CO₃²⁹⁺ as a chain of two pairs: a lower bound from the local energy, built term by term

An electron moves around these fixed nuclei, with positions (x, y, z) in bohr:
  1: charge 6 at (0, 0, −0.327)
  2: charge 8 at (0, 0, −0.167)
  3: charge 8 at (0, 0, 0.073)
  4: charge 8 at (0, 0, 0.233)
E is the ground-state energy. In atomic units, without the constant repulsion between the nuclei, H = −∇²/2 + V, where V is the sum over the nuclei of −(charge)/(distance from the nucleus). Write Δ for ∇².
A variational calculation with many Gaussians gives E ≈ −129.6 (computed). The task is to prove a lower bound without a basis set.

Terms that are alike share a coefficient, and are written as sums:
  Σ is over all the nuclei
  Σ_A is over nucleus 1
  Σ_B is over nucleus 2
  Σ_C is over nucleus 3
  Σ_D is over nucleus 4
  Σ_K is over the pair (1, 2), 0.16 apart
  Σ_L is over the pair (3, 4), 0.16 apart
  Σ_M is over the pair (2, 3), 0.24 apart
Inside a sum, a is the electron's distance from the first nucleus and b from the second. So |∇a| = 1 and Δa = 2/a, and c = ∇a·∇b is the cosine of the angle between the directions to the two nuclei. Also r² = x² + y² + z².

The local energy of φ = exp(−S) is
  W = Hφ/φ = V + ΔS/2 − |∇S|²/2.
For any state ψ, integration by parts gives ⟨ψ|H − W|ψ⟩ = ∫|∇ψ − ψ∇φ/φ|²/2 ≥ 0, so E ≥ inf W (Barta's inequality). Here S must be finite inside the region. It may have cusps, but no kink across a surface, which would add a delta function to W. W is concave in the coefficients of S, so optimizing them is a convex problem with one constraint for each configuration, and only a few constraints are active. Adding a multiple of f to S changes W at the rate Δf/2 − ∇S·∇f. It can raise the best bound by at most its coefficient times the sum of these rates, weighted by the active constraints' Lagrange multipliers. Limits are for ε → 0⁺. Where W diverges, the constraint is that its leading coefficient is not negative, and the rates are those of that coefficient. The rates use the printed coefficients. Multipliers and optimized values are only computed. The multipliers add up to 1, apart from those where W diverges, and negligible ones are left out. “Proved” means that W ≥ the bound was verified for all configurations by interval arithmetic on boxes, with 1/r as a coordinate far away, and with each pole bounded through its coefficient. Proved bounds are rounded down, and the gaps and their percentages come from the bounds and E as printed.

Start with S = α Σ_A(a) + β Σ_B(a) + γ Σ_C(a) + δ Σ_D(a), a product of orbitals on all the nuclei. W's poles at the nuclei must not be negative, so α ≥ 6, β ≥ 8, γ ≥ 8 and δ ≥ 8. But far away all the ∇a are parallel, so |∇S|² tends to at least 900, and the best bound is only −450. S needs each cusp only near its own nucleus.

Each new term comes from a scan of simple ones, with additive constants sized from the variational calculation. Every candidate in turn is added, with all the coefficients roughly optimized, and one is picked by how close its bound comes to the computed E, with a penalty for a long formula. The other candidates shown are sampled afterwards, favouring those that gain, but leaving out any that beat it or nearly tie. Pairs of the candidates shown are tried too, though some may be skipped. A pair is kept only if it looks clearly better than those tried that include the term picked and have no tiny coefficient. The search also tries dropping a term that it added earlier, or changing any additive constant in it. These tries are reported only when they are adopted.

Round 1. About 330 candidates are tried for a term ηf, including these:
  f = ln(Σ(1/(0.5 + a)⁴)), for which, with m for the sum, ∇m = Σ((−4/(0.5 + a)⁵)∇a), Δm = Σ(20/(0.5 + a)⁶ − 8/(a(0.5 + a)⁵)) and Δf = Δm/m − |∇m|²/m².
  f = ln(Σ_A(exp(−8a)) + Σ_B(exp(−8a)) + 1.5 Σ_C(exp(−8a)) + Σ_D(exp(−8a))).
  f = z²/√(1/200 + r²), Δf = −7z²/((1/200 + r²)√(1/200 + r²)) + 3r²z²/((1/200 + r²)²√(1/200 + r²)) + 2/√(1/200 + r²).
  f = Σ_B(1/(0.05 + a²)), Δf = Σ_B(8a²/(0.05 + a²)³ − 6/(0.05 + a²)²).
  f = Σ_C(ln(0.1 + a)), Δf = Σ_C(2/(a(0.1 + a)) − 1/(0.1 + a)²).
  f = z²/√(0.02 + r²), Δf = −7z²/((0.02 + r²)√(0.02 + r²)) + 3r²z²/((0.02 + r²)²√(0.02 + r²)) + 2/√(0.02 + r²).
With all the coefficients optimized again:
  f | best η | bound
  ln(Σ(1/(0.5 + a)⁴)) | −1.7 | −142
  ln(Σ_A(exp(−8a)) + Σ_B(exp(−8a)) + 1.5 Σ_C(exp(−8a)) + Σ_D(exp(−8a))) | −1.3 | −134
  z²/√(1/200 + r²) | no gain (meaning under about 1% of what is left to gain)
  Σ_B(1/(0.05 + a²)) | no gain
  Σ_C(ln(0.1 + a)) | 3.8 | −182
  z²/√(0.02 + r²) | no gain
Keep ln(Σ_A(exp(−8a)) + Σ_B(exp(−8a)) + 1.5 Σ_C(exp(−8a)) + Σ_D(exp(−8a))), so that S = α Σ_A(a) + β Σ_B(a) + γ Σ_C(a) + δ Σ_D(a) + η ln(Σ_A(exp(−8a)) + Σ_B(exp(−8a)) + 1.5 Σ_C(exp(−8a)) + Σ_D(exp(−8a))).
With η = −1.34, δ = 1.9, γ = −0.17, β = 1.5 and α = 0.5, E ≥ −133.8 is proved, which leaves a gap of 4.2 to the computed E.

Round 2. About 270 candidates are tried for a term ζf, including these:
  f = Σ_M(a/(a + b)), Δf = Σ_M(2/(a(a + b)) − 2(2 + c)/(a + b)² − 2a/(b(a + b)²) + 4a(1 + c)/(a + b)³).
  f = Σ_M(ln(a + b)), Δf = Σ_M(2/(a(a + b)) + 2/(b(a + b)) − 2(1 + c)/(a + b)²).
  f = ln(Σ_A(exp(−8a)) + Σ_B(exp(−8a)) + 30 Σ_C(exp(−8a)) + Σ_D(exp(−8a))).
  f = ln(Σ_A(exp(−15a)) + 0.2 Σ_B(exp(−15a)) + Σ_C(exp(−15a)) + Σ_D(exp(−15a))).
With all the coefficients optimized again:
  f | best ζ | bound
  Σ_M(a/(a + b)) | no gain
  Σ_M(ln(a + b)) | −0.19 | −132.4
  ln(Σ_A(exp(−8a)) + Σ_B(exp(−8a)) + 30 Σ_C(exp(−8a)) + Σ_D(exp(−8a))) | 0.10 | −133.4
  ln(Σ_A(exp(−15a)) + 0.2 Σ_B(exp(−15a)) + Σ_C(exp(−15a)) + Σ_D(exp(−15a))) | 0.064 | −133.2
Keep Σ_M(ln(a + b)), so that S = α Σ_A(a) + β Σ_B(a) + γ Σ_C(a) + δ Σ_D(a) + η ln(Σ_A(exp(−8a)) + Σ_B(exp(−8a)) + 1.5 Σ_C(exp(−8a)) + Σ_D(exp(−8a))) + ζ Σ_M(ln(a + b)).
With ζ = −0.2, η = −1.38, δ = 1.27, γ = 0.5, β = 2.3 and α = −0.26, E ≥ −132.6 is proved, which leaves a gap of 3.0.
At the optimum, the active constraints are:
  (1) (0.086, 0, 0.133), 0.10 from nucleus 3: multiplier 0.38
  (2) (0.081, 0, −0.184), 0.083 from nucleus 2: multiplier 0.36
  (3) (0, 0, 0.33), 0.097 from nucleus 4: multiplier 0.13
  (4) (0, 0, 0.02), 0.053 from nucleus 3: multiplier 0.13

Round 3. About 260 candidates are tried for a term κf, including these:
  f = Σ_K(ab/(0.1 + a + b)), Δf = Σ_K(2a/(b(0.1 + a + b)) + 2b/(a(0.1 + a + b)) + 2c/(0.1 + a + b) − 2a(2 + c)/(0.1 + a + b)² − 2b(2 + c)/(0.1 + a + b)² + 4ab(1 + c)/(0.1 + a + b)³).
  f = Σ_M(1/(0.02 + ab)), Δf = Σ_M(−2a/(b(0.02 + ab)²) − 2b/(a(0.02 + ab)²) − 2c/(0.02 + ab)² + 2a²/(0.02 + ab)³ + 2b²/(0.02 + ab)³ + 4abc/(0.02 + ab)³).
  f = Σ_M(1/(0.05 + ab)), Δf = Σ_M(−2a/(b(0.05 + ab)²) − 2b/(a(0.05 + ab)²) − 2c/(0.05 + ab)² + 2a²/(0.05 + ab)³ + 2b²/(0.05 + ab)³ + 4abc/(0.05 + ab)³).
  f = Σ_K(ab/(a + b)), Δf = Σ_K(2a/(b(a + b)) + 2b/(a(a + b)) + 2c/(a + b) − 2a(2 + c)/(a + b)² − 2b(2 + c)/(a + b)² + 4ab(1 + c)/(a + b)³).
  f = Σ_K((a − b)⁴), Δf = Σ_K(8(a − b)³/a − 8(a − b)³/b + 24(1 − c)(a − b)²).
  f = z²/(0.05 + r²), Δf = 2/(0.05 + r²) − 14z²/(0.05 + r²)² + 8r²z²/(0.05 + r²)³.
  f = Σ_K(ln(a² + b²)), Δf = Σ_K(12/(a² + b²) − 4a²/(a² + b²)² − 4b²/(a² + b²)² − 8abc/(a² + b²)²).
With all the coefficients optimized again:
  f | rates at (1), (2), (3), (4) | weighted sum | best κ | bound
  Σ_K(ab/(0.1 + a + b)) | −1.0, 0.30, −6.3, 5.7 | −0.35 | −2.6 | −131.73
  Σ_M(1/(0.02 + ab)) | 820, 800, 510, −1500 | 470 | 0.00032 | −132.34
  Σ_M(1/(0.05 + ab)) | 170, 85, 330, −460 | 78 | 0.0092 | −132.19
  Σ_K(ab/(a + b)) | −1.1, −0.31, −6.4, 5.9 | −0.59 | −1.3 | −131.87
  Σ_K((a − b)⁴) | −0.0030, 0.059, −0.0080, −0.040 | 0.014 | 27 | −132.20
  z²/(0.05 + r²) | −6.7, −11, −31, 24 | −7.4 | −0.12 | −131.86
  Σ_K(ln(a² + b²)) | −16, 31, −46, 59 | 6.8 | 0.040 | −132.32
Keep Σ_K(ab/(0.1 + a + b)), so that S = α Σ_A(a) + β Σ_B(a) + γ Σ_C(a) + δ Σ_D(a) + η ln(Σ_A(exp(−8a)) + Σ_B(exp(−8a)) + 1.5 Σ_C(exp(−8a)) + Σ_D(exp(−8a))) + ζ Σ_M(ln(a + b)) + κ Σ_K(ab/(0.1 + a + b)).
With κ = −2.6, ζ = −0.17, η = −1.33, δ = 1.37, γ = 0.67, β = 3.4 and α = −0.17, E ≥ −131.9 is proved, which leaves a gap of 2.3.
At the optimum, the active constraints are:
  (1) (0.09, 0, 0.13), 0.11 from nucleus 3: multiplier 0.48
  (2) (0.11, 0, −0.19), 0.11 from nucleus 2: multiplier 0.33
  (3) (0, 0, 0.026), 0.047 from nucleus 3: multiplier 0.12
  (4) (0, 0, 0.31), 0.077 from nucleus 4: multiplier 0.07
  (5) (ε, 0, −0.167), on nucleus 2: εW → β − 5.2η + 4.17ζ + 0.615κ − 8 (to three digits), multiplier 0.74

Round 4. About 250 candidates are tried for a term νf, including these:
  f = ln(Σ(1/(0.3 + a)⁴)), for which, with m for the sum, ∇m = Σ((−4/(0.3 + a)⁵)∇a), Δm = Σ(20/(0.3 + a)⁶ − 8/(a(0.3 + a)⁵)) and Δf = Δm/m − |∇m|²/m².
  f = Σ_D(√(0.02 + a²)), Δf = Σ_D(3/√(0.02 + a²) − a²/((0.02 + a²)√(0.02 + a²))).
  f = Σ_L(ab/(0.05 + a + b)), Δf = Σ_L(2a/(b(0.05 + a + b)) + 2b/(a(0.05 + a + b)) + 2c/(0.05 + a + b) − 2a(2 + c)/(0.05 + a + b)² − 2b(2 + c)/(0.05 + a + b)² + 4ab(1 + c)/(0.05 + a + b)³).
  f = Σ_K((a − b)²/(a + b)²), Δf = Σ_K(4(a − b)/(a(a + b)²) − 4(a − b)/(b(a + b)²) + 4(1 − c)/(a + b)² − 4(a − b)²/(a(a + b)³) − 4(a − b)²/(b(a + b)³) + 12(1 + c)(a − b)²/(a + b)⁴).
  f = Σ_K(a/(0.05 + b)), Δf = Σ_K(2/(a(0.05 + b)) − 2a/(b(0.05 + b)²) − 2c/(0.05 + b)² + 2a/(0.05 + b)³).
  f = Σ_K(1/(a² + b²)), Δf = Σ_K(−12/(a² + b²)² + 8a²/(a² + b²)³ + 8b²/(a² + b²)³ + 16abc/(a² + b²)³).
  f = Σ_D(ln(0.05 + a²)), Δf = Σ_D(6/(0.05 + a²) − 4a²/(0.05 + a²)²).
With all the coefficients optimized again:
  f | rates at (1), (2), (3), (4), (5) | weighted sum | best ν | bound
  ln(Σ(1/(0.3 + a)⁴)) | 21, 32, −81, 40, −10 | 6.3 | 0.11 | −131.36
  Σ_D(√(0.02 + a²)) | 3.4, −3.1, −1.1, 1.9, 0 | 0.61 | 0.94 | −131.31
  Σ_L(ab/(0.05 + a + b)) | −0.78, −1.8, 7.3, −1.8, 0 | −0.22 | −0.53 | −131.68
  Σ_K((a − b)²/(a + b)²) | 1.1, 24, −5.9, 0.97, −25 | −11 | −0.025 | −131.57
  Σ_K(a/(0.05 + b)) | 3.1, 46, −25, 4.5, −64 | −33 | −0.0079 | −131.59
  Σ_K(1/(a² + b²)) | 89, 1800, −240, 83, 0 | 610 | 0.00025 | −131.59
  Σ_D(ln(0.05 + a²)) | 18, −15, −8.4, 11, 0 | 3.5 | 0.15 | −131.28
Keep Σ_D(ln(0.05 + a²)), so that S = α Σ_A(a) + β Σ_B(a) + γ Σ_C(a) + δ Σ_D(a) + η ln(Σ_A(exp(−8a)) + Σ_B(exp(−8a)) + 1.5 Σ_C(exp(−8a)) + Σ_D(exp(−8a))) + ζ Σ_M(ln(a + b)) + κ Σ_K(ab/(0.1 + a + b)) + ν Σ_D(ln(0.05 + a²)).
With ν = 0.15, κ = −2, ζ = −0.17, η = −1.34, δ = 0.78, γ = 0.55, β = 2.98 and α = 0.14, E ≥ −131.35 is proved, which leaves a gap of 1.8.
At the optimum, the active constraints are:
  (1) (0.12, 0, −0.17), 0.12 from nucleus 2: multiplier 0.45
  (2) (0.106, 0, 0.127), 0.12 from nucleus 3: multiplier 0.37
  (3) (0, 0, 0.03), 0.043 from nucleus 3: multiplier 0.13
  (4) (0, 0, 0.265), 0.032 from nucleus 4: multiplier 0.05
  (5) (ε, 0, −0.167), on nucleus 2: εW → β − 5.2η + 4.17ζ + 0.615κ − 8 (to three digits), multiplier 0.73

Round 5. About 240 candidates are tried for a term τf, including these:
  f = Σ_B(√(0.05 + a²)), Δf = Σ_B(3/√(0.05 + a²) − a²/((0.05 + a²)√(0.05 + a²))).
  f = Σ_B(√(0.02 + a²)), Δf = Σ_B(3/√(0.02 + a²) − a²/((0.02 + a²)√(0.02 + a²))).
  f = z²/√(1/200 + r²).
  f = Σ_A(ln(0.005 + a²)), Δf = Σ_A(6/(0.005 + a²) − 4a²/(0.005 + a²)²).
With all the coefficients optimized again:
  f | rates at (1), (2), (3), (4), (5) | weighted sum | best τ | bound
  Σ_B(√(0.05 + a²)) | 0.62, −1.5, 8.9, −10, 0 | 0.38 | 0.97 | −131.05
  Σ_B(√(0.02 + a²)) | 0.321, −1.92, 10.4, −10.8, 0 | 0.25 | 0.85 | −131.14
  z²/√(1/200 + r²) | −0.16, −0.14, 12, −18, 0 | 0.54 | no gain
  Σ_A(ln(0.005 + a²)) | −13, −14, 45, −43, 0 | −7.3 | −0.070 | −130.98
Keep Σ_A(ln(0.005 + a²)), so that S = α Σ_A(a) + β Σ_B(a) + γ Σ_C(a) + δ Σ_D(a) + η ln(Σ_A(exp(−8a)) + Σ_B(exp(−8a)) + 1.5 Σ_C(exp(−8a)) + Σ_D(exp(−8a))) + ζ Σ_M(ln(a + b)) + κ Σ_K(ab/(0.1 + a + b)) + ν Σ_D(ln(0.05 + a²)) + τ Σ_A(ln(0.005 + a²)).
With τ = −0.07, ν = 0.18, κ = −2.6, ζ = −0.14, η = −1.343, δ = 0.7, γ = 0.4, β = 3.21 and α = 0.43, E ≥ −131.03 is proved, which leaves a gap of 1.4.

So far, S = 0.43 Σ_A(a) + 3.21 Σ_B(a) + 0.4 Σ_C(a) + 0.7 Σ_D(a) − 1.343 ln(Σ_A(exp(−8a)) + Σ_B(exp(−8a)) + 1.5 Σ_C(exp(−8a)) + Σ_D(exp(−8a))) − 0.14 Σ_M(ln(a + b)) − 2.6 Σ_K(ab/(0.1 + a + b)) + 0.18 Σ_D(ln(0.05 + a²)) − 0.07 Σ_A(ln(0.005 + a²))
gives E ≥ −131.03. The gap is 1.1% of the binding energy, −E.

The search went further. Those steps are left out, as each gained little or was not proved, but they did lead to a better bound. The best one proved is E ≥ −130.84, which leaves a gap of 1.2, and comes from
  S = 0.19 Σ_A(a) + 3.436 Σ_B(a) + 0.59 Σ_C(a) + 0.55 Σ_D(a) − 1.34 ln(Σ_A(exp(−8a)) + Σ_B(exp(−8a)) + 1.5 Σ_C(exp(−8a)) + Σ_D(exp(−8a))) − 0.19 Σ_M(ln(a + b)) − 2.6 Σ_K(ab/(0.1 + a + b)) + 0.2 Σ_D(ln(0.05 + a²)) − 0.05 Σ_A(ln(0.005 + a²)) − 10 Σ_L((a − b)⁴).